Cutting a C₂₀H₁₆ hydrocarbon with three hexagons into fragments: lower bounds in the Hubbard model

The molecule is C₂₀H₁₆, with the SMILES C=CC(=Cc1cccc2ccccc12)c1ccccc1. Its 20 carbons, numbered in that order, have one π orbital each, and the 22 bonds are 1–2–…–14, 15–16–17–18–19–20, 3–15, 5–14, 9–14 and 15–20. The Hamiltonian is H = −t Σ hᵢⱼ + U Σ nᵢ↑nᵢ↓, where hᵢⱼ = Σσ (c†ᵢσ cⱼσ + h.c.) hops along a bond. Here t = 1 and U = 8, so energies are in units of t.

We bound E₀, the lowest energy of this finite lattice model with 20 π electrons, using interacting pieces of at most six atoms.

Bounds are rounded outwards (lower ones down, upper ones up). Gaps and percentages come from the printed numbers.

From above, the best determinant found, which breaks spin symmetry with |n↑ − n↓| up to 0.97, gives −5.390 and a matrix-product state of bond dimension 300 gives E₀ ≤ −7.091, with a hopping energy of −13.5. For a lower bound, put xᵢ = nᵢ − 1 and qᵢ = xᵢ²/2. Since Σxᵢ = 0, the on-site terms equal 8Σqᵢ. If H is cut into pieces, E₀ is at least the sum of their lowest eigenvalues, each taken over all electron numbers N and spins S (Anderson's bound).

Start with the stars (an atom and its neighbours). A piece that lies inside a larger one is dropped. Each term is shared equally among those of the 19 pieces that contain it. Like pieces share a row.

piece | how many | N, S | energy ≥
−h₁₂ − (1/2)h₂₃ + 8q₁ + 4q₂ + 2q₃ | 1 | 3, 1/2 | −0.7116
−(1/2)(h₂₃ + h₃₄ + h₃,₁₅) + 4q₂ + 2(q₃ + q₁₅) + (8/3)q₄ | 1 | 4, 1 | −0.7138
−(1/2)(h₃₄ + h₄₅) + 2(q₃ + q₅) + (8/3)q₄ | 1 | 3, 1/2 | −0.5567
−(1/2)(h₃,₁₅ + h₁₅,₁₆ + h₁₅,₂₀) + 2(q₃ + q₁₅) + (8/3)(q₁₆ + q₂₀) | 3 | 4, 1 | −0.7546
−(1/2)(h₅₆ + h₆₇) + 2q₅ + (8/3)(q₆ + q₇) | 6 | 3, 1/2 | −0.5282
−(1/2)(h₅,₁₄ + h₉,₁₄ + h₁₃,₁₄) + 2(q₅ + q₉ + q₁₄) + (8/3)q₁₃ | 1 | 4, 1 | −0.7844
−(1/2)(h₆₇ + h₇₈) + (8/3)(q₆ + q₇ + q₈) | 6 | 3, 1/2 | −0.4988

So E₀ ≥ −0.7116 − 0.7138 − 0.5567 − 3×0.7546 − 6×0.5282 − 0.7844 − 6×0.4988 = −11.1923. The pieces' ground states disagree: ⟨h₁₃,₁₄⟩ is 0.78 in {5, 9, 13, 14} but 1.03 in {12, 13, 14} (the symmetry-averaged trial state has 0.58), and ⟨q₃⟩ is 0.020 in {1, 2, 3} but 0.102 in {2, 3, 4, 15} (the trial state has 0.047). Moving a little of a term to the piece where it contributes the higher energy raises the sum.

The next table tunes the shares, then adds a free-electron piece that spans the whole graph (its minimum is −Σ|one-electron levels|), and then lets overlapping pieces trade terms Sᵢ·Sⱼ, xᵢxⱼ and longer hops that cancel in the sum. A linking piece is a bond that those rings miss, with its neighbours if that makes at most six.

pieces | how many | atoms in each | equal | tuned | free piece | trades | gap/hopping energy | seconds
bonds | 22 | 2 | −19.71 | −19.47 | −17.85 | −17.85 | 80% | 4.3
stars | 19 | 3–4 | −11.20 | −8.88 | −8.88 | −8.76 | 12% | 5.3
connected triples | 29 | 3 | −12.19 | −10.12 | −10.12 | −10.08 | 22% | 7.9
hexagons with linking pieces | 7 | 5–6 | −9.29 | −8.13 | −8.13 | −8.02 | 6.9% | 28
connected sets of four | 44 | 4 | −11.84 | −8.43 | −8.43 | −8.17 | 8.0% | 78
bonds with all their neighbours | 21 | 4–6 | −10.68 | −8.10 | −8.10 | −7.88 | 5.8% | 58

For the bonds with all their neighbours, the three steps remove 72%, 0% and 6% of the equal shares' gap.

Here is a whole certificate on the hexagons with linking pieces, with the shares from the column “tuned” rounded. One piece is left with no terms. A piece's slack is its mean in the trial state less its bound.

piece | copies | N, S | energy ≥ | slack
−h₁₂ − 0.8h₂₃ − 0.3h₃₄ − 0.2h₃,₁₅ + 8(q₁ + q₂) + 3.6q₃ + 0.6q₄ | 1 | 5, 1/2 | −0.844 | 0.041
−0.2h₂₃ − 0.3h₃₄ − 0.8h₃,₁₅ − 0.5(h₁₅,₁₆ + h₁₅,₂₀) + 4.6q₃ + 0.6(q₄ + q₁₆ + q₂₀) + 8.4q₁₅ | 1 | 6, 0 | −0.724 | 0.143
−0.4h₃₄ − h₄₅ − 0.5h₅₆ − 0.9h₅,₁₄ − 0.2q₃ + 6.8q₄ + 8.2q₅ + 0.5q₆ + 2q₁₄ | 1 | 5, 1/2 | −1.093 | 0.275
−0.5h₅₆ − 0.1h₅,₁₄ − (h₆₇ + h₇₈ + h₈₉) − 0.4h₉,₁₄ − 0.2q₅ + 7.5q₆ + 8(q₇ + q₈) + 4q₉ + 1.7q₁₄ | 1 | 6, 0 | −1.526 | 0.226
−(h₉,₁₀ + h₁₀,₁₁ + h₁₁,₁₂ + h₁₂,₁₃ + h₁₃,₁₄) − 0.6h₉,₁₄ + 4q₉ + 8(q₁₀ + q₁₁ + q₁₂ + q₁₃) + 4.3q₁₄ | 1 | 6, 0 | −2.165 | 0.325
−0.5(h₁₅,₁₆ + h₁₅,₂₀) − (h₁₆,₁₇ + h₁₇,₁₈ + h₁₈,₁₉ + h₁₉,₂₀) − 0.4q₁₅ + 7.4(q₁₆ + q₂₀) + 8(q₁₇ + q₁₈ + q₁₉) | 1 | 6, 0 | −1.792 | 0.042

So E₀ ≥ −0.844 − 0.724 − 1.093 − 1.526 − 2.165 − 1.792 = −8.144. The slacks add up to 1.052, which is this certificate's gap up to rounding, and 31% of that lies in the piece on {9, 10, 11, 12, 13, 14}. The best entry in the table of all the cuts gives −7.88 ≤ E₀ ≤ −7.091.